Quantum bond vibrations in a C₁₄H₁₂ skeleton with one five-membered ring and one seven-membered ring

In a Su–Schrieffer–Heeger model without Coulomb terms, 14 π electrons in all, each of spin ½, move on 14 carbon atoms, bonded along 1–2–3–4–5–6–7–8–9–10–11–12–13–9, 5–14–10. The one-electron matrix h has −t on each of the 15 bonds, and each t is the coordinate of its own untruncated oscillator, with the potential (t − 1)²/κ and the quantum ω. In units of an unstrained bond's hopping, κ = 0.6 and ω = 0.1. Enclose the ground energy E, counted from the free oscillators' zero-point energy.

Bounds are rounded outwards (lower ones down, upper ones up), and both terms of a bond's energy are rounded so as to lower it. The tables' gaps come from the printed numbers.

At t = 1, det(x + h) = x¹⁴ − 15x¹² + 86x¹⁰ − 2x⁹ − 238x⁸ + 14x⁷ + 329x⁶ − 30x⁵ − 211x⁴ + 20x³ + 53x² − 2x − 4. The occupied Hückel levels are −2.344, −1.920, −1.544, −1.373, −0.917, −0.702, −0.358, which before rounding give −18.318. A Lewis structure that doubles 1–2, 3–4, 5–6, 7–8, 9–13, 10–14, 11–12, at t = 1.6, gives E ≤ −7·2.6 = −18.2.

At any geometry the electrons' energy is at least −tr|X|, with X = h − μ, and tr|X| ≤ tr(A + XA⁻¹X)/2 for every matrix A > 0. That is quadratic in the t's, so H lies above a set of softened harmonic oscillators. For μ = 0 and a diagonal A, each atom adds −A/2. A bond gains −ct², with c the mean of 1/A on its two atoms, and its ground energy is −c/(1 − κc) + (ω/2)(√(1 − κc) − 1).
A = 2.1, as in McClelland's bound, gives E ≥ −14·1.05 − 15(0.6667 + 0.0078) = −24.8175. Better, take A = 1.5 on the one atom with one bond, 2 on the ten atoms with two bonds and 2.4 on the three atoms with three bonds:
one bond of type 1–2: c = 7/12, 1 − κc = 13/20, energy −0.8975 − 0.0097
six bonds of type 2–2: c = 1/2, 1 − κc = 7/10, energy −0.7143 − 0.0082
seven bonds of type 2–3: c = 11/24, 1 − κc = 29/40, energy −0.6322 − 0.0075
one bond of type 3–3: c = 5/12, 1 − κc = 3/4, energy −0.5556 − 0.0067
So E ≥ −(1·1.5 + 10·2 + 3·2.4)/2 − 1·0.9072 − 6·0.7225 − 7·0.6397 − 1·0.5623 = −24.6324.

From above, relaxing the bonds to t = 1 + κp, with p the bond order, moves the levels to −3.15, −2.60, −2.16, −1.91, −1.25, −1.04, −0.56, at an elastic cost of 3.530. From the unrounded levels, that determinant gives E ≤ −21.820, and mixing in states with one phonon and one electron–hole pair gives E ≤ −21.865 (30 ms). The unrounded levels' HOMO–LUMO gap goes from 0.731 to 1.119. The tables give upper minus lower bound relative to the upper bound's gain over Hückel, here 3.547. The choice A = |X|, with μ at the Fermi level, makes the inequality exact at one geometry. At the relaxed one its diagonal is 1.41, 1.91, 1.77, 1.77, 2.11, 1.71, 1.83, 1.72, 2.08, 2.09, 1.72, 1.83, 1.73, 1.67. The first two rows are worked above, and each later bound is a separate certificate with a full matrix A.
A | E ≥ | gap
a number | −24.8175 | 83%
by number of bonds | −24.6324 | 78%
|X| with every t ≈ 1.37 | −22.194 | 9.3%
|X| at the relaxed geometry | −22.020 | 4.4%
optimized (50 ms) | −22.016 | 4.3%

At the relaxed geometry the comparison potential touches the true one and is convex, so for classical nuclei that geometry is the global minimum (to 10⁻⁶ in energy). The optimized A leaves frequencies of 0.63, 0.64, 0.66, 0.66, 0.69, 0.70, 0.71, 0.73, 0.76, 0.79, 0.81, 0.82, 0.83, 0.85, 0.86 times ω. Against the determinant it loses 0.196, 1.7% of that in the potential's minimum and 98.3% in zero-point energy, while the phonon admixture gains 0.045. Uncertified:
bonds | Hückel p | relaxed t | mean t in the lower bound
1–2 | 0.87 | 1.55 | 1.54
2–3 | 0.48 | 1.24 | 1.24
3–4 | 0.79 | 1.51 | 1.50
4–5 | 0.45 | 1.24 | 1.24
5–6 | 0.57 | 1.35 | 1.34
5–14, 9–13 | 0.59 | 1.36 | 1.36
6–7 | 0.66 | 1.40 | 1.40
7–8, 12–13 | 0.65 | 1.39 | 1.39
8–9 | 0.59 | 1.36 | 1.35
9–10 | 0.40 | 1.22 | 1.22
10–11 | 0.58 | 1.36 | 1.35
10–14 | 0.61 | 1.37 | 1.37
11–12 | 0.66 | 1.40 | 1.39

one change | range of relaxed t | E ≥, relaxed A | E ≥, optimized A | E ≤ | gap
ω = 0.03 | as above | −21.881 | −21.880 | −21.834 | 1.3%
ω = 0.3 | as above | −22.418 | −22.388 | −21.941 | 12%
ω = 0.5 | as above | −22.815 | −22.742 | −22.006 | 20%
ω = 1 | as above | −23.810 | −23.568 | −22.133 | 38%
κ = 0.1 | 1.04 to 1.09 | −18.937 | −18.937 | −18.907 | 5.1%
κ = 0.2 | 1.08 to 1.18 | −19.555 | −19.554 | −19.497 | 4.8%
κ = 0.3 | 1.11 to 1.27 | −20.172 | −20.171 | −20.088 | 4.7%
κ = 1.2 | 1.40 to 2.13 | −25.728 | −25.712 | −25.442 | 3.8%
κ = 1.5 | 1.46 to 2.43 | unstable | −27.573 | −27.241 | 3.7%